Closed-form bounds for p-terphenyl in the Hubbard model

The molecule is C₁₈H₁₄, with the SMILES c1ccc(-c2ccc(-c3ccccc3)cc2)cc1. Its 18 carbons, numbered in that order, have one π orbital each, and the 20 bonds are 1–2–…–14, 15–16, 17–18, 1–18, 4–17, 5–16, 8–15 and 9–14. The Hamiltonian is H = −t Σ hᵢⱼ + U Σ nᵢ↑nᵢ↓, where hᵢⱼ = Σσ (c†ᵢσ cⱼσ + h.c.) hops along a bond. Here t = 1 and U = 12, so energies are in units of t.

We bracket E₀, the lowest energy of this finite lattice model with 18 π electrons, from the bond graph and its spectrum. Working figures are rounded, while bounds come from interval arithmetic.

Bounds are rounded outwards (lower ones down, upper ones up), and working figures to the nearest. Gaps and percentages come from the printed bounds, and a percentage after “at least” is rounded down.

The graph is bipartite, with the nine atoms 1, 3, 5, 7, 9, 11, 13, 15 and 17 on one sublattice and nine on the other, so by Lieb's theorem the ground state has spin 0. Its adjacency matrix A has no zero eigenvalues, and the eigenvalues are ±x, where y = x² solves y⁹ − 20y⁸ + 164y⁷ − 720y⁶ + 1862y⁵ − 2948y⁴ + 2868y³ − 1656y² + 513y − 64 = 0. So x = 2.3479, 2.1537, 1.8451, 1.4468, 1 (four times) and 0.5926. Dropping the repulsion gives E₀ ≥ −2Σx ≥ −24.773.

At half filling the repulsion equals 6Σ(nᵢ − 1)². Give each atom all of its repulsion and half of each hop. Its d neighbours act as one orbital with hopping √d/2, so that star's lowest energy is 3 − √(9 + d). With 14 of degree 2 and four of degree 3, E₀ ≥ −14×0.3167 − 4×0.4642 = −6.2906.

Langer and Mattis's bound splits H − 54 by spin, into two copies of Tσ + 3Σsᵢ(nᵢσ − ½), where Tσ is one spin's hopping and sᵢ = 2nᵢ,−σ − 1 = ±1 is conserved. With s the diagonal matrix of those signs, each is at least −½tr√(A² + 9 − 3(As + sA)). Changing sign on one sublattice reverses only the last term, so by concavity it can be dropped:
E₀ ≥ 54 − tr√(A² + 9) ≈ 54 − 2(3.8095 + 3.6930 + 3.5220 + 3.3307 + 4×3.1623 + 3.0580) = −6.1248, and the certified bound is E₀ ≥ −6.125.

For upper bounds, let the two spins fill the negative levels of −A with opposite staggered potentials ±Δ. At Δ = 5.8, with ω = √(x² + Δ²), each eigenvalue ±x contributes −x²/ω to the hopping energy and Δ/ω to the total staggered moment.

x | eigenvalues | ω | x²/ω | Δ/ω
2.3479 | 2 | 6.2572 | 0.8810 | 0.9269
2.1537 | 2 | 6.1870 | 0.7497 | 0.9374
1.8451 | 2 | 6.0864 | 0.5593 | 0.9529
1.4468 | 2 | 5.9777 | 0.3502 | 0.9703
1.0000 | 8 | 5.8856 | 0.1699 | 0.9855
0.5926 | 2 | 5.8302 | 0.0602 | 0.9948

The hopping energy is −6.5600, and the moment per atom is m = 0.96937. Each atom's double occupancy is (1 − mᵢ²)/4, and uneven moments only lower the total, so this spin-density wave's repulsion is at most 54(1 − m²) ≈ 3.2574, and E₀ ≤ −3.302.

A product of singlets puts the six-electron ground state on the hexagons {1, 2, 3, 4, 17, 18}, {5, 6, 7, 8, 15, 16} and {9, 10, 11, 12, 13, 14} (at most −1.3998 each). The other two bonds average to zero, so E₀ ≤ −4.199.

With the product of singlets, −6.125 ≤ E₀ ≤ −4.199, a gap of 46% of that state's binding energy from separate atoms. A matrix-product state of bond dimension 200 reaches −4.430, so at least 11% of that gap is on the upper side. Redoing the closed-form constructions at other U, with Δ retuned (to 0, the free determinant, for U ≤ 2), gives:

U | E₀ ≥ | ≤ spin-density wave | ≤ product of singlets | gap to the best of these
0.5 | −22.644 | −22.522 | −21.825 | 0.54%
1 | −20.752 | −20.272 | −19.803 | 2.4%
2 | −17.603 | −15.772 | −16.228 | 8.5%
4 | −13.207 | −9.268 | −11.006 | 20%
8 | −8.487 | −4.896 | −6.144 | 38%
16 | −4.752 | −2.486 | −3.180 | 49%